The monomer–dimer gas on the hexagonal close-packed lattice with two types of bond

The infinite hexagonal close-packed lattice has sites A and B in each cell (r₁,r₂,r₃). With a bare letter meaning cell 0, the bonds of type 1 are the translates of A–A(1,0,0), A–A(0,1,0), A–A(1,−1,0), A–B, A–B(1,0,0), A–B(0,1,0), A–B(0,0,−1), A–B(1,0,−1) and A–B(0,1,−1); those of type 2 are the translates of B–B(1,0,0), B–B(0,1,0) and B–B(1,−1,0). Dimers cover bonds, no two sharing a site, with activity 2z on type 1 and z on type 2, where z = 1. Bound the pressure p = lim (ln Z)/N per site.

Bounds are rounded outwards (lower ones down, upper ones up), and the gaps between them come from the printed numbers.

By Heilmann–Lieb the matching polynomial's roots are real, with squares x ≤ 4×22 = 88, as a path continues along bonds of total weight at most 22. So p is the mean of g(x) = ½ ln(1 + x), whose derivatives alternate in sign. By Godsil, ⟨xᵏ⟩ counts closed walks of length 2k on the tree of self-avoiding paths, each outward step weighted by its activity over z.

From A, the paths of 1, 2, … steps weigh 24, 456, 8472, 156312, and the closed walks of 2, 4, … steps 24, 24² + 6×2×22 + 6×2×16 = 1032, 24³ + 2×24×456 + 6×2×22² + 6×2×16² + 8472 = 53064, then 2983296 and 177001800.
From B, the paths of 1, 2, … steps weigh 18, 366, 6978, 129042, and the closed walks of 2, 4, … steps 18, 18² + 6×2×22 + 6×17 = 690, 18³ + 2×18×366 + 6×2×22² + 6×17² + 6978 = 33528, then 1826394 and 106298892.
With 16 rings of 3 bonds per cell, of total weight 90, the mean first departs from that on the tree of all non-reversing paths at k = 3: 43566 − 6×90/2 = 43296.

For k = 0, 1, …, the moments mₖ = ⟨xᵏ⟩ begin 1, 21, 861, 43296, 2404845, 141650346, 8672440056, 545702245788. The means of (88 − x)xᵏ begin 67, 987, 32472, 1405203, 69976014, 3792790392.

A Gauss, Radau or Lobatto rule replaces the spectrum by a few weighted nodes with the same moments up to order K, fixing none, one or both ends of x's range as nodes. The others are the roots of a polynomial that is orthogonal under the weight which vanishes at those ends. The rule integrates a Hermite interpolant of g, whose remainder has one sign, so rules with a node at 0 give lower bounds and the others upper bounds.
K = 1: Lobatto gives (67/88) g(0) + (21/88) g(88), so p ≥ 0.535.
   Gauss gives g(21), so p ≤ 1.546.
K = 2: Radau gives (20/41) g(0) + (21/41) g(41), so p ≥ 0.957.
   Radau gives 0.9144 g(987/67) + (420/4909) g(88) ≈ 1.260 + 0.192, so p ≤ 1.452.
K = 3: Lobatto gives 0.42045 g(0) + 0.54447 g(32.90) + 0.035082 g(88) ≈ 0 + 0.9592 + 0.0787, so p ≥ 1.037.
   Gauss, from the roots of 28x² − 1681x + 11193, gives 0.7014 g(7.628) + 0.2986 g(52.41) ≈ 0.756 + 0.594, so p ≤ 1.350.
K = 4: Radau, from the roots of 18655x² − 1469321x + 21780881, gives 0.3208 g(0) + 0.4864 g(19.80) + 0.1928 g(58.96) ≈ 0 + 0.7381 + 0.3946, so p ≥ 1.132.
   Radau, from the roots of 400485x² − 20699579x + 110834859, gives 0.6386 g(6.066) + 0.34633 g(45.620) + 0.01507 g(88) ≈ 0.6243 + 0.6653 + 0.0338, so p ≤ 1.324.

Gaps are relative to the last row's midpoint, p ≈ 1.23.
K | p ≥ | p ≤ | gap/p
5 | 1.156 | 1.287 | 11%
6 | 1.189 | 1.277 | 7.2%
7 | 1.198 | 1.260 | 5.0%
These rules and 7 exact moments took 2 s. The Mayer series begins 21/2 − 861/4 + 7216 − 2404845/8 ≈ −293594, with growing terms. Over a range of z, K = 7 gives:
z | p ≥ | p ≤
1/4 | 0.7195 | 0.7285
1/2 | 0.950 | 0.978
1 | 1.198 | 1.260
2 | 1.456 | 1.568
4 | 1.720 | 1.893
10 | 2.073 | 2.337

The covered share of the sites is ρ = ⟨zx/(1 + zx)⟩. Its derivatives in x alternate too, and the rules without the top node are Padé approximants. These are the first few.
ρ ≤ 21z/(1 + 21z) ≤ 0.9546
ρ ≥ 21z/(1 + 41z) = 0.5000
ρ ≤ (588z + 11193z²)/(28 + 1681z + 11193z²) ≤ 0.9132
ρ ≥ (391755z + 14793786z²)/(18655 + 1469321z + 21780881z²) ≥ 0.6526
K = 7 gives 0.73 ≤ ρ ≤ 0.86. The Bethe approximation, which ignores rings, gives p ≈ 1.2356, and that is not excluded by the bounds.